Is the CCSD density matrix that of any state? ClNCO with C–O at 1.4 Å, (8e, 7o)

The model geometry is planar Cs, with these bond lengths in Å: C–O 1.15; C–N 1.20; N–Cl 1.67. Angles: O–C–N 167°, Cl–N–C 141°. Dihedral: O–C–N–Cl 180°. From there C–O is set to 1.4 Å, the pieces moving rigidly. H is the Coulomb Hamiltonian of 8 electrons in the 7 natural orbitals of a ¹A′ CASSCF/cc-pVDZ solution, with 15 inner orbitals (12 a′, 3 a″) kept full. This finite model is defined by its integrals in double precision, and its lower bounds say nothing about the continuum.

Orbitals (Cs labels; main atomic weights):
1 (a′): in-plane π(C–N); N 2p 55%, C 2p 31%
2 (a′): σ(C–O); O 2p 58%, C 2s 20%
3 (a″): π(C–N); N 2p 66%, C 2p 30%
4 (a′): mixed; O 2p 74%, N 2p 12%
5 (a′): in-plane π*(C–O, C–N); C 2p 54%, O 2p 21%
6 (a″): π*(C–O, C–N); C 2p 57%, N 2p 31%
7 (a′): σ*(C–O); O 2p 37%, C 2s 31%

The determinant Φ with occupations |2222000⟩ lies at −626.5435 hartree. E is H's lowest singlet eigenvalue, in millihartree (mEh) from there, and −E will be called the correlation energy. Which positivity conditions do the CCSD moments break, and does that take the CCSD energy below E?

Energy bounds are rounded outwards (lower ones down, upper ones up), and the Hartree–Fock, MP2, CCSD and CCSD(T) energies towards E. The bounds' gaps, and the percentages that follow, come from the printed numbers.

⟨H⟩ is linear in the one- and two-electron density matrices (the moments), so its minimum under conditions that every state obeys is a lower bound, here certified in interval arithmetic. The minimizing moments are called the optimum. With annihilators a, occupations n = a†a and their total N, ⟨B†B⟩ ≥ 0 for any linear combination B of monomials aa (D), a†a† (Q) or a†a (G). For aaa (T1) or a†aa (T2), the three-electron terms cancel in ⟨B†B + BB†⟩ ≥ 0. The moments are spin-invariant, and obey the sum rules ⟨X(N − 8)⟩ = ⟨XS_z⟩ = 0 for X = 1 or a†a.

Full CI (260 ¹A′ functions) gives a state Ψ with the leading weights |2222000⟩ 0.913, |2121101⟩ 0.016, |2220200⟩ 0.016, |2202020⟩ 0.016, |1212110⟩ 0.013, |2022002⟩ 0.0089. Ψ proves E ≤ −128.282 and is numerically exact, so a lower bound's gap to that is its own slack. MP2, CCSD (iterated from the CISD amplitudes) and CCSD(T) are floating-point values for the same H, on the restricted Hartree–Fock solution that Φ relaxes to. Its HOMO–LUMO gap is 0.66 hartree. In mEh from Φ, it lies at −4.348, MP2 at −102.254, CCSD at −123.197 and CCSD(T) at −127.175.

The CCSD moments are symmetrized matrix elements between its left (Λ) and right states. They obey the sum rules and give its energy, but since the two states differ, squares need not be positive. Like the optima, they are uncertified. In this selection, n with no arrow counts both spins, and S is an orbital's spin.
rounded mean of | Ψ | CCSD | DQG+T1+T2 | DQG
n₁ | 1.972 | 1.977 | 1.971 | 1.962
n₂ | 1.957 | 1.959 | 1.955 | 1.950
n₃ | 1.947 | 1.952 | 1.946 | 1.940
n₄ | 1.943 | 1.954 | 1.941 | 1.932
n₅ | 0.084 | 0.068 | 0.086 | 0.096
n₆ | 0.054 | 0.050 | 0.055 | 0.066
n₇ | 0.043 | 0.041 | 0.045 | 0.053
a†₆↑a†₆↓a₃↓a₃↑ | −0.126 | −0.127 | −0.127 | −0.136
a†₅↑a†₅↓a₄↓a₄↑ | −0.124 | −0.111 | −0.124 | −0.134
a†₇↑a†₇↓a₂↓a₂↑ | −0.097 | −0.097 | −0.099 | −0.107
S₄·S₅ | −0.013 | −0.013 | −0.014 | −0.013
S₂·S₇ | −0.013 | −0.012 | −0.013 | −0.012

An eigenvalue is the least value of a condition's mean square over B with coefficients of norm 1. For the CCSD moments:
condition | eigenvalue | its operator B
D | −0.00010 | 0.95 a₇↓a₇↑ − 0.21 a₆↓a₆↑ − 0.13 a₅↓a₅↑ + 0.10 a₇↓a₅↑ − 0.10 a₇↑a₅↓ + …
Q | −0.00016 | 0.76 a†₄↑a†₄↓ + 0.60 a†₁↑a†₁↓ + 0.13 a†₅↑a†₅↓ − 0.12 a†₃↑a†₃↓ + …
G | −0.00013 | 0.76 a†₂↑a₇↓ + 0.61 a†₃↑a₆↓ − 0.15 a†₄↑a₇↓ + 0.11 a†₂↑a₅↓ + …
T1 | −0.00007 | 0.67 a₆↑a₅↓a₁↑ − 0.51 a₅↓a₅↑a₃↑ − 0.35 a₆↓a₅↑a₁↑ − 0.32 a₆↑a₅↑a₁↓ − 0.15 a₆↑a₅↓a₄↑ + …
T2 | −0.00026 | 0.45 n₅↓a₅↑ + 0.37 a†₃↑a₆↑a₁↑ + 0.27 n₇↓a₅↑ − 0.26 a†₂↑a₇↑a₄↑ + 0.21 a†₃↓a₆↓a₁↑ + …

CCSD violates Q, for example on orbitals 2 [σ(C–O)], 4 [mixed], 5 [in-plane π*(C–O, C–N)] and 7 [σ*(C–O)]. Take B₁ = a†₅↑a†₇↑ and B₂ = a†₂↑a†₄↑.
rounded mean of | Ψ | CCSD
B₁†B₁ = (1−n₅↑)(1−n₇↑) = 1 − n₅↑ − n₇↑ + n₅↑n₇↑ | 0.94063 | 0.94816
B₂†B₂ = (1−n₂↑)(1−n₄↑) = 1 − n₂↑ − n₄↑ + n₂↑n₄↑ | 0.00377 | 0.00264
B₁†B₂ = a₇↑a₅↑a†₂↑a†₄↑ = a†₂↑a†₄↑a₇↑a₅↑ | −0.05141 | −0.05052
In the last column the cross term's size exceeds the Cauchy–Schwarz limit √(0.94816×0.00264) = 0.05003. For B = B₁ + 18B₂, ⟨B†B⟩ = 0.94816 + 324×0.00264 − 36×0.05052 = −0.01520, against 0.31135 in Ψ.

CCSD violates G, for example on orbitals 1 [in-plane π(C–N)], 3 [π(C–N)], 5 [in-plane π*(C–O, C–N)] and 6 [π*(C–O, C–N)]. Take B₁ = a†₅↑a₃↓, B₂ = a†₃↑a₅↓ and B₃ = a†₁↑a₆↓.
rounded mean of | Ψ | CCSD
B₁†B₁ = n₃↓(1−n₅↑) = n₃↓ − n₃↓n₅↑ | 0.938246 | 0.946292
B₂†B₂ = (1−n₃↑)n₅↓ = n₅↓ − n₃↑n₅↓ | 0.006515 | 0.004390
B₃†B₃ = (1−n₁↑)n₆↓ = n₆↓ − n₁↑n₆↓ | 0.005371 | 0.004161
B₁†B₂ = a†₃↓a₅↑a†₃↑a₅↓ = −a†₃↑a†₃↓a₅↓a₅↑ | 0.008234 | 0.009014
B₁†B₃ = a†₃↓a₅↑a†₁↑a₆↓ = −a†₁↑a†₃↓a₆↓a₅↑ | 0.062497 | 0.058883
B₂†B₃ = a†₅↓a₃↑a†₁↑a₆↓ = −a†₁↑a†₅↓a₆↓a₃↑ | 0.002075 | 0.002036
For B = B₁ + 6B₂ − 17B₃, the last column gives ⟨B†B⟩ = 0.946292 + 36×0.004390 + 289×0.004161 + 12×0.009014 − 34×0.058883 − 204×0.002036 = −0.002337, against 0.275615 in Ψ.

The lower bounds L are:
conditions | L | gap over −E | seconds
DQ | −471.925 | 268% | 0.09
DQG | −140.942 | 9.9% | 0.2
DQG+T1 | −133.034 | 3.7% | 0.3
DQG+T1+T2 | −129.382 | 0.86% | 2.1
Each comes with an identity ⟨H⟩ − L = a sum of squares, which holds for any moments that obey the sum rules. Split by condition, the certificates found give, in mEh:
certificate | moments | D | Q | G | T1 | T2 | rounding | ⟨H⟩ − L
DQ | Ψ | 133.320 | 210.322 | – | – | – | 0.001 | 343.643
DQ | CCSD | 130.708 | 218.020 | – | – | – | 0.000 | 348.728
DQG | Ψ | 0.489 | 3.178 | 8.992 | – | – | 0.001 | 12.660
DQG | CCSD | 0.478 | 3.860 | 13.407 | – | – | 0.000 | 17.745
DQG+T1 | Ψ | 0.089 | 0.463 | 2.615 | 1.586 | – | −0.001 | 4.752
DQG+T1 | CCSD | 0.094 | 0.837 | 7.136 | 1.770 | – | 0.000 | 9.837
DQG+T1+T2 | Ψ | 0.004 | 0.013 | 0.554 | 0.001 | 0.528 | 0.000 | 1.100
DQG+T1+T2 | CCSD | 0.005 | 0.066 | 1.649 | 0.001 | 4.464 | 0.000 | 6.185

CCSD is at least 5.085 mEh above E (about 4.0% of −E), although no state has its moments. CCSD(T) is at least 1.107 mEh above E (about 0.86% of −E). MP2 is at least 26.028 mEh above E (about 20% of −E).